Building the Kantorovich potential of four electrons on 9 sites of a square lattice

A finite lattice model has four electrons, at most one per site. The sites are A (2,0), B (0,1), C (1,1), D (2,1), E (3,1), F (1,2), G (2,2), H (3,2), J (4,2):

      A
  B C D E
    F G H J

The Coulomb pair energy 60/r is rounded to w = 60, 42, 30, 27, 21, 20, 19, 15 at squared distances r² = 1, 2, 4, 5, 8, 9, 10, 17. The mean occupations are ρ = A 0.25, B 0.15, C 0.25, D 0.4, E 0.6, F 0.3, G 0.55, H 0.95, J 0.55. A plan is a mixture of configurations (lists of occupied sites) with these means, and V is the least mean repulsion of any plan. No quantum state with these occupations has less.

The pair energies are
   B  C  D  E  F  G  H  J
A 27 42 60 42 27 30 27 21
B    60 30 20 42 27 19 15
C       60 30 60 42 27 19
D          60 42 60 42 27
E             27 42 60 42
F                60 30 20
G                   60 30
H                      60

Given any potential u on the sites, call a configuration's repulsion minus its sum of u its net energy. If c is the lowest of the 126 net energies, averaging gives V ≥ c + Σ u_i ρ_i. Start from the Hartree potential Σ_{j≠i} w_ij ρ_j, rounded: u = A 126, B 100, C 139, D 171, E 156, F 134, G 163, H 144, J 128. The lowest is CEGJ, with c = 205 − 139 − 156 − 163 − 128 = −381, so V ≥ −381 + 580.3 = 199.3.

If every lowest configuration has at most k electrons in a set S, but ρ(S) > k, raising u on S by δ gains δ(ρ(S) − k), until a fuller configuration ties. Each step scans many sets for an S with a large gain. It lists the configurations that are lowest, then one that ties with them soonest and its present net energy.
1. S = H has ρ = 0.95 but gets none from CEGJ. DFHJ has 1 there, at 221 − 171 − 134 − 144 − 128 = −356, so δ = 25. Now u = (126, 100, 139, 171, 156, 134, 163, 169, 128), c = −381, V ≥ 223.05.
2. S = ADEGH has ρ = 2.75 but gets 2 from CEGJ, DFHJ. ADFH has 3 there, at 228 − 126 − 171 − 134 − 169 = −372, so δ = 9. Now u = (135, 100, 139, 180, 165, 134, 172, 178, 128), c = −399, V ≥ 229.8.
3. S = EHJ has ρ = 2.1 but gets at most 2 from ADFH, AEFH, CEGJ, DFHJ. CEHJ has 3 there, at 238 − 139 − 165 − 178 − 128 = −372, so δ = 27. Now u = (135, 100, 139, 180, 192, 134, 172, 205, 155), c = −453, V ≥ 232.5.
4. S = BGH has ρ = 1.65 but gets 1 from AEFH, CEGJ, CEHJ, DFHJ. BDHJ has 2 there, at 193 − 100 − 180 − 205 − 155 = −447, so δ = 6. Now u = (135, 106, 139, 180, 192, 134, 178, 211, 155), c = −459, V ≥ 236.4.
5. S = AGHJ has ρ = 2.3 but gets 2 from AEFH, BDHJ, BEGH, CEGH, CEGJ, CEHJ, DFHJ. AEGH has 3 there, at 261 − 135 − 192 − 178 − 211 = −455, so δ = 4. Now u = (139, 106, 139, 180, 192, 134, 182, 215, 159), c = −467, V ≥ 237.6.
6. S = DEGHJ has ρ = 3.05 but gets at most 3 from AEFH, AEGH, AGHJ, BDHJ, BEGH, CEGH, CEGJ, CEHJ, DFHJ. DGHJ has 4 there, at 279 − 180 − 182 − 215 − 159 = −457, so δ = 10. Now u = (139, 106, 139, 190, 202, 134, 192, 225, 169), c = −497, V ≥ 238.1.

The lowest configurations can now be mixed into ρ, and such a plan attains the bound:
probability | configuration | repulsion | sum of u
0.3 | DFHJ | 42 + 42 + 27 + 30 + 20 + 60 = 221 | 718
0.25 | AEGH | 42 + 30 + 27 + 42 + 60 + 60 = 261 | 758
0.1 | BEGH | 20 + 27 + 19 + 42 + 60 + 60 = 228 | 725
0.1 | CEGH | 30 + 42 + 27 + 42 + 60 + 60 = 261 | 758
0.1 | CEHJ | 30 + 27 + 19 + 60 + 42 + 60 = 238 | 735
0.05 | BDHJ | 30 + 19 + 15 + 42 + 27 + 60 = 193 | 690
0.05 | CEGJ | 30 + 42 + 19 + 42 + 42 + 30 = 205 | 702
0.05 | DGHJ | 60 + 42 + 27 + 60 + 30 + 60 = 279 | 776
Hence V = 0.3·221 + 0.25·261 + 0.1·228 + 0.1·261 + 0.1·238 + 0.05·193 + 0.05·205 + 0.05·279 = 238.1, which is 51.85 below the mean field, Σ_{i<j} w_ij ρ_i ρ_j ≈ 289.95. Relative to that 51.85, the gap was 75% initially, 29% after step 1, 11% after step 3 and 0.96% after step 5.

Other starting points would have given:
trial potential | u, rounded | lowest | V ≥ | gap
zero | 0, 0, 0, 0, 0, 0, 0, 0, 0 | ABGJ | 150 | 170%
the Fermi–Amaldi potential, 3/4 of Σ_{j≠i} w_ij ρ_j | 94, 75, 104, 128, 117, 100, 122, 108, 96 | ABGJ | 197.65 | 78%
the potential of ρ less the one unit of charge nearest the site (its own first) | 87, 63, 94, 135, 132, 92, 136, 141, 101 | CEGJ | 221.8 | 31%